Weighted Anderson clusters for the spin-½ Heisenberg polyacene strip

Each cell n ∈ ℤ has spins aₙ, bₙ, cₙ and dₙ of length ½ (ħ = 1), and

H = Σₙ [−aₙ·cₙ − bₙ·dₙ − cₙ·aₙ₊₁ − dₙ·bₙ₊₁ + aₙ·bₙ].

Bound the ground-state energy per cell, e, by sharing each coupling among its copies in a finite cluster, equally and then optimally.

Gaps and percentage ranges come from the printed, rounded bounds, and the ranges are rounded outwards (lower ends down, upper ends up).

If the translates of K add up to H, then e is at least K's lowest level. All bounds are verified and rounded outwards. On the consecutive sites c₁, d₁, a₂, b₂, c₂, d₂ (written c₁…d₂), equal shares give

K = −a₂·c₂ − b₂·d₂ − c₁·a₂ − d₁·b₂ + a₂·b₂.

The sectors of K begin at (1 − 4√3)/4 ≈ −1.4821 for total spin 0 (5 multiplets), −1.414 for 1 (9), −1.25 for 2 (5) and −0.75 for 3 (1). So e ≥ −1.483.

On b₁…d₂, equal shares give

K = −a₂·c₂ − (1/2) (b₁·d₁ + b₂·d₂) − c₁·a₂ − d₁·b₂ + a₂·b₂.

The sectors of K begin at −1.471 for total spin ½ (14 multiplets), −1.406 for 3/2 (14), −1.267 for 5/2 (6) and −0.75 for 7/2 (1). So e ≥ −1.471.

The lowest multiplet has ⟨b₁·d₁⟩ = 0.245 and ⟨b₂·d₂⟩ = 0.226. To first order, moving part of a negative coupling to a copy with a lower mean raises the level. Optimizing and rounding gives

K = −a₂·c₂ − 0.25 b₁·d₁ − 0.75 b₂·d₂ − c₁·a₂ − d₁·b₂ + a₂·b₂.

The sectors of K begin at −1.468 for total spin ½, −1.403 for 3/2, −1.255 for 5/2 and −0.75 for 7/2. So e ≥ −1.468.

Matrix-product states of bond dimension χ give e ≤ −1.386 (χ = 2), −1.414 (χ = 4), −1.425 (χ = 8) and −1.426 (χ = 16 to 48). For 12 of the 32 clusters tried, picked by their results, the table has the lower bound with equal shares, that level's total spin, and the bound with optimized shares. A gap is the distance to −1.426 as a fraction of |e| ≈ 1.426.

cluster | spins | states | equal shares | total spin | gap | optimized | gap | time
c₁…d₂ | 6 | 64 | −1.483 | 0 | 4.0% | −1.483 | 4.0% | 0.01 s
b₁…d₂ | 7 | 128 | −1.471 | ½ | 3.2% | −1.468 | 2.9% | 0.02 s
a₁…d₂ | 8 | 256 | −1.491 | 0 | 4.6% | −1.468 | 2.9% | 0.04 s
c₁…c₃ | 9 | 512 | −1.459 | ½ | 2.3% | −1.454 | 2.0% | 0.05 s
a₁…b₃ | 10 | 1024 | −1.479 | 0 | 3.7% | −1.459 | 2.3% | 0.1 s
b₁…c₃ | 10 | 1024 | −1.466 | 0 | 2.8% | −1.454 | 2.0% | 0.1 s
c₁…d₃ | 10 | 1024 | −1.455 | 0 | 2.0% | −1.453 | 1.9% | 0.1 s
d₁…a₄ | 10 | 1024 | −1.466 | 0 | 2.8% | −1.454 | 2.0% | 0.1 s
b₁…d₃ | 11 | 2048 | −1.453 | ½ | 1.9% | −1.447 | 1.5% | 0.2 s
b₁…a₄ | 12 | 4096 | −1.459 | 0 | 2.3% | −1.447 | 1.5% | 0.3 s
c₁…c₄ | 13 | 8192 | −1.447 | ½ | 1.5% | −1.442 | 1.1% | 0.5 s
c₁…d₄ | 14 | 16384 | −1.446 | 0 | 1.4% | −1.441 | 1.1% | 2 s

So −1.441 ≤ e ≤ −1.426. The lower bound comes from the row c₁…d₄, whose shares are listed below. On b₁…d₃ optimizing gains 0.006. With the rest kept equal, reweighting aₙ·cₙ, bₙ·dₙ, cₙ·aₙ₊₁ and dₙ·bₙ₊₁ alone recovers 97% of the unrounded gain; aₙ·bₙ alone, under 0.1% (separate gains need not add up).

On c₁…d₄, the rounded shares below, listed from left to right, prove e ≥ −1.441. At the optimum, some state of the lowest level gives all copies of a term one mean. The means are uncertified.

term | copies' means at equal shares | new shares | common mean at the optimum | trial state
aₙ·cₙ | 0.23, 0.22, 0.23 | −0.32, −0.54, −0.14 | 0.228 | 0.224
bₙ·dₙ | 0.23, 0.22, 0.23 | −0.31, −0.55, −0.14 | 0.228 | 0.224
cₙ·aₙ₊₁ | 0.23, 0.22, 0.23 | −0.14, −0.54, −0.32 | 0.228 | 0.224
dₙ·bₙ₊₁ | 0.23, 0.22, 0.23 | −0.14, −0.54, −0.32 | 0.228 | 0.224
aₙ·bₙ | −0.53, −0.53, −0.53 | 0.22, 0.56, 0.22 | −0.530 | −0.530

The classical energy is −1.25, so fluctuations deepen it by 14.0 to 15.3%. Linear spin-wave theory gives −1.3763, above [−1.441, −1.426].

With coupling J on aₙ·bₙ, the cluster b₁…d₂ has these rounded best shares. The upper bounds use χ ≤ 16.

J | equal-share bound | shares of bₙ·dₙ | e ≥ | e ≤
0.25 | −1.101 | −1/3, −2/3 | −1.101 | −1.081
0.5 | −1.215 | −0.3, −0.7 | −1.214 | −1.182
1.5 | −1.757 | −0.25, −0.75 | −1.751 | −1.705
2 | −2.064 | −0.1, −0.9 | −2.052 | −2.008